Three bosons in a quartic double well, in one dimension

Three bosons (ħ = m = 1) move in the continuum on the whole line, in the potential v(x) = 0.05x⁴ − 0.2x². They have the Gaussian repulsion w(r) = 4 exp(−4r²). E is the lowest level, and E′ the second level.

Bounds, including those on v, orbital energies and Onsager's cost, are rounded outwards (lower ones down, upper ones up). Gaps come from the printed numbers.

Cutting the line at ±5 with Neumann conditions can only lower E, and v ≥ 26.250 outside. With one, two or three particles out there, their repulsion dropped and the rest bounded as below, the energy is at least 0.455 + 26.250 = 26.705, 0.051 + 2 × 26.250 = 52.551 or 3 × 26.250 = 78.750. So a lower bound for |x| < 5 holds on the whole line, up to 26.705.

Inside the cuts, orbitals 1 to 5 have energies of at least 0.051, 0.437, 1.156, 1.992, 2.941. Dropping w gives E ≥ 3 × 0.051 = 0.153.

Onsager: w is positive definite, so the three particles with countercharges 0.5, 0.6 and 0.5 at −1.5, 0 and 1.5 have energy ≥ 0, self-terms included. In place of their repulsion, v gains 0.5w(|x + 1.5|) + 0.6w(|x|) + 0.5w(|x − 1.5|), at a cost of ½(3 + 0.5² + 0.6² + 0.5²)w(0) + 0.6w(1.5) + 0.25w(3) ≤ 7.721. The new levels inside the cuts give E ≥ 3 × 1.230 − 7.721 = −4.031, worse than dropping w.

A preliminary trial state gives E ≤ 1.42. Bazley's inequality w ≥ P[P(w + c)⁻¹P]⁻¹P − c holds for any projection P and shift c > 0. If P keeps the orbital products with energy under the cutoff 1.42 + 3c, all others stay at or above 1.42, and a finite matrix gives the bound. Projected singly, the pairs in the orbitals (1,1,1), even or odd under exchange, would trade means for harmonic means:
pair | number | ⟨w⟩ | 1/⟨1/(w + 0.3)⟩ − 0.3
(1,1) even | 3 | 0.843 | 0.161
First order is about 0.153 + 3 × 0.843 ≈ 2.682. The cutoff 2.32 keeps eight states and gives 0.728. The best trial state's main configurations in the first eight orbitals have these uncertified weights.
orbitals | energy | in that matrix's lowest state | in the best trial state
(1,1,1) | 3 × 0.051 = 0.153 | 0.8945 | 0.5819
(1,2,2) | 0.051 + 2 × 0.437 = 0.925 | 0.0697 | 0.1912
(1,1,3) | 2 × 0.051 + 1.156 = 1.258 | 0.0350 | 0.1428
(2,3,4) | 0.437 + 1.156 + 1.992 = 3.585 | left out | 0.0130
(2,2,5) | 2 × 0.437 + 2.941 = 3.815 | left out | 0.0125
(3,3,3) | 3 × 1.156 = 3.468 | left out | 0.0111
(1,3,3) | 0.051 + 2 × 1.156 = 2.363 | left out | 0.0088
all others | – | 0.0008 | 0.0387

Rayleigh–Ritz with walls at ±5 gives upper bounds, and gaps are relative to w's effect, 1.25.
c | cutoff | Neumann states | lower | upper | gap | time
0.3 | 2.32 | 8 | 0.72 | 1.75 | 82% | 20 ms
1 | 4.42 | 22 | 1.21 | 1.49 | 22% | 20 ms
2 | 7.42 | 54 | 1.339 | 1.434 | 7.6% | 30 ms
5 | 16.42 | 228 | 1.4007 | 1.4071 | 0.51% | 60 ms
10 | 31.42 | 839 | 1.40509 | 1.40523 | 0.011% | 0.35 s
At the fixed cutoff 16.42, c = 0.25 gives 1.3481, c = 2.5 gives 1.3955, c = 5 gives 1.4007 and c = 5.5 gives only the omitted states' 16.42 − 3 × 5.5 = −0.08. Altogether 1.40509 ≤ E ≤ 1.40523.

The same method encloses the other states.
state | bound without w (inside the cuts) | main orbitals and weight | lower | upper | minus E
second level | 0.539 | (1,1,2), 47% | 2.13660 | 2.13682 | [0.73137, 0.73173]
third level | 0.925 | (1,2,4), 25% | 2.73831 | 2.73861 | [1.33308, 1.33352]

Other repulsions give:
w | E | E′ − E
0.4 exp(−4r²) | [0.38225, 0.38241] | [0.44901, 0.44943]
exp(−4r²) | [0.65052, 0.65115] | [0.52519, 0.52665]
2 exp(−4r²) | [0.9803, 0.9817] | [0.6133, 0.6164]
6 exp(−4r²) | [1.65861, 1.65936] | [0.80624, 0.80829]